Temple and Schur bounds for Fe₄ as a sulfide-bridged cubane

All 4 sites are Fe³⁺ (s = 5/2). H = Σ J Sᵢ·Sⱼ over 6 bonds (model values, cm⁻¹):
J = 300 on 1–3
J = 280 on 3–4
J = 250 on 1–2, 1–4, 2–3, 2–4
Bound E(S), the lowest energy of total spin S, and find the ground state's spin.

Bounds are rounded outwards (lower ones down, upper ones up), and the squared elements w and the terms of Schur's sum are rounded up. Errors and differences come from the printed numbers.

With S(…) summing spins, H is H₀ = 250 S₁·S₄ + 280 S(1,4)·S₃ + 250 S(1,3,4)·S₂ plus V = 20 S₁·S₃. If S(1,4) and S(1,3,4) have spins a and b, H₀ has Kambe's levels ε = −15 a(a+1) + 15 b(b+1) + 125 S(S+1) − 4506.25. Also 20 S₁·S₃ ≥ −20×(5/2)×(5/2 + 1) = −175.

By Weyl, a sector's nth level is at least its nth ε − 175; ρ is this bound for n = 2. Its first Kambe state has ⟨H⟩ = η ≥ E, where each bond of V adds J × projection factors × the dot product of the groups it joins. V's squared elements w to other states follow from 6j symbols, and only nonzero ones are listed. Temple gives E ≥ η − Σw/(ρ − η) if η < ρ. The Schur complement gives E ≥ L if L < ρ and Σ w/(ε − 175 − L) ≤ η − L.

S = 0, 6 multiplets: (a, b) = (5, 5/2) at ε = −4825, (4, 5/2) at −4675, (3, 5/2) at −4555, (2, 5/2) at −4465, …
  η = −4825 + 20×(1/2)×(−15) = −4975, and ρ = −4850.
  To (4, 5/2) at −4675: w = 20²×275/144 < 763.9
  Temple: E ≥ −4975 − 763.9/125 ≥ −4981.12.
  Schur: L = −4980.84 works, as 763.9/130.84 ≤ 5.839 ≤ 5.84.

S = 1, 15 multiplets: (a, b) = (5, 5/2) at ε = −4575, (4, 3/2) at −4500, (5, 7/2) at −4470, (4, 5/2) at −4425, …
  η = −4575 + 20×(1/2)×(−15) = −4725, and ρ = −4675.
  To (4, 5/2) at −4425: w = 20²×275/144 < 763.9
  Temple: E ≥ −4725 − 763.9/50 ≥ −4740.28.
  Schur: L = −4730.84 works, as 763.9/130.84 ≤ 5.839 ≤ 5.84.

Diagonalization certifies −4978.8834 ≤ E(0) ≤ −4978.8833. Errors from that upper end, relative to η − E ≈ −4975 + 4978.8833 = 3.8833, with Schur and Ritz keeping the lowest Kambe states exactly:
  Weyl: ≥ −5000 (544%)
  Temple: ≥ −4981.12 (58%)
  1 state: ≥ −4980.84 (50%), ≤ −4975 (100%)
  2 states: ≥ −4978.943 (1.5%), ≤ −4978.74 (3.7%)
  3 states: ≥ −4978.8850 (0.044%), ≤ −4978.8795 (0.098%)
Second-order perturbation theory, −4975 − 763.9/150 ≈ −4980.09, is too low by 31% of η − E.

For other spins Weyl gives E(2) ≥ −4250 from (5, 5/2), E(3) ≥ −3500 from (5, 5/2), E(4) ≥ −2500 from (5, 5/2), and no less for the rest. So S = 0 is lowest, by between −4730.84 + 4978.8833 = 248.0433 and −4725 + 4978.8834 = 253.8834 cm⁻¹.